Laser alignment of TeBr₂ at 5 GW/cm²

Treat TeBr₂ as a rigid rotor with polarizabilities 17.45, 12.42 and 9.78 Å³ along its principal axes of inertia a, b and c (B3LYP/def2-TZVPPD), in a linearly polarized, nonresonant laser. With no angular momentum about the polarization, a state is a function of the polarization's direction n = (x, y, z) in that frame. In GHz, with L = −i n×∇ on the unit sphere, rounded rotational constants, a coupling of 0.3163 per Å³·GW/cm² and an isotropic shift dropped,

H = 2.8 L_x² + 0.848 L_y² + 0.651 L_z² − 12.1x² − 4.2y².

Ignoring nuclear spin, bound the ground level E, the distance δ to the lowest level that is odd under n → −n, and the alignment ⟨x²⟩. All claims are about this model, not about experiment.

Bounds, including derived ones, are rounded outwards (lower ones down, upper ones up). Percentages come from the printed numbers.

Write X = x², Y = y² and Z = z², so that X + Y + Z = 1. Since ‖(iL_x − w·yz)ψ‖² ≥ 0, L_x² ≥ w(Z − Y) − w²YZ for any real w, and cyclically for the other axes. The choices w = (−0.29, 3.1, −2.93) give

2.8 L_x² ≥ −0.812(Z − Y) − 0.23548YZ,
0.848 L_y² ≥ 2.6288(X − Z) − 8.14928ZX,
0.651 L_z² ≥ −1.90743(Y − X) − 5.5887699XY,

so H ≥ U ≈ −7.5638X − 5.2954Y − 3.4408Z − 0.2355YZ − 8.1493ZX − 5.5888XY. A quadratic on a triangle is lowest at a corner, or at a stationary point of an edge or of the inside. The corners give −7.5638, −5.2954 and −3.4408, and the stationary points −8.0611 at (0.753, 0, 0.247) and −8.0570 at (0.703, 0.297, 0). Hence E ≥ −8.062, where the potential alone gives −12.1.

The table shows what each square is worth, with the other w's optimized again. If the w's add to zero, U is the local energy of the exponential of a quadratic form, as in Barta's method. Slack is the distance to the best upper bound below, −7.531079809, relative to the zero-point energy 4.57.

choice | bound | slack
all three free | −8.062 | 12%
sum zero: (−0.24, 3.1, −2.86) | −8.063 | 12%
without 2.8 L_x² | −8.082 | 12%
without 0.848 L_y² | −9.41 | 41%
without 0.651 L_z² | −8.94 | 31%

Here the third free parameter gains almost nothing over Barta's form.

From above, |x|² has ⟨x²⟩ = 5/7 and energy 1.499·4/3 − 12.1·5/7 − 4.2/7, so E ≤ −7.244, too high by 6.3% of the zero-point energy. To converge, keep the spherical harmonics of one parity up to degree J (Ritz's upper bound), and among the rest replace the potential by −12.1. That lowers H and leaves only degree J + 2 coupled, while higher degrees lie above 0.651(J + 4)(J + 5) − 12.1.

J (even, odd) | E | odd level | δ | time
0, 1 | [−9.8, −5.4] | [−8.1, −6.6] | [−2.7, 3.2] | 10 ms
2, 3 | [−7.60, −7.39] | [−7.385, −7.355] | [0.00, 0.25] | 10 ms
4, 5 | [−7.5315, −7.5292] | [−7.37794, −7.37776] | [0.1512, 0.1538] | 20 ms
6, 7 | [−7.5310806, −7.5310729] | [−7.37791244, −7.37791206] | [0.153160, 0.153169] | 20 ms
8, 9 | [−7.531079821, −7.531079809] | [−7.3779124122, −7.3779124115] | [0.153167, 0.153168] | 30 ms

This passes the three squares at J = 2. Without the laser δ would be 1.499, so it is now 0.10 of that. E is concave in the coefficient 12.1 of −x², with slope −⟨x²⟩. It is at least −7.46108 at 12 and −7.60128 at 12.2, and at most −7.53107 midway. So (−7.46108 + 7.53107)/0.1 ≤ ⟨x²⟩ ≤ (−7.53107 + 7.60128)/0.1, and the a axis of TeBr₂ has 0.6999 ≤ ⟨x²⟩ ≤ 0.7021. The last Ritz state has means (0.701, 0.155, 0.144) for (X, Y, Z), uncertified.

Gaps and ratios use the printed bounds unless stated. Intermediate decimals and uncertified values are each rounded from full precision.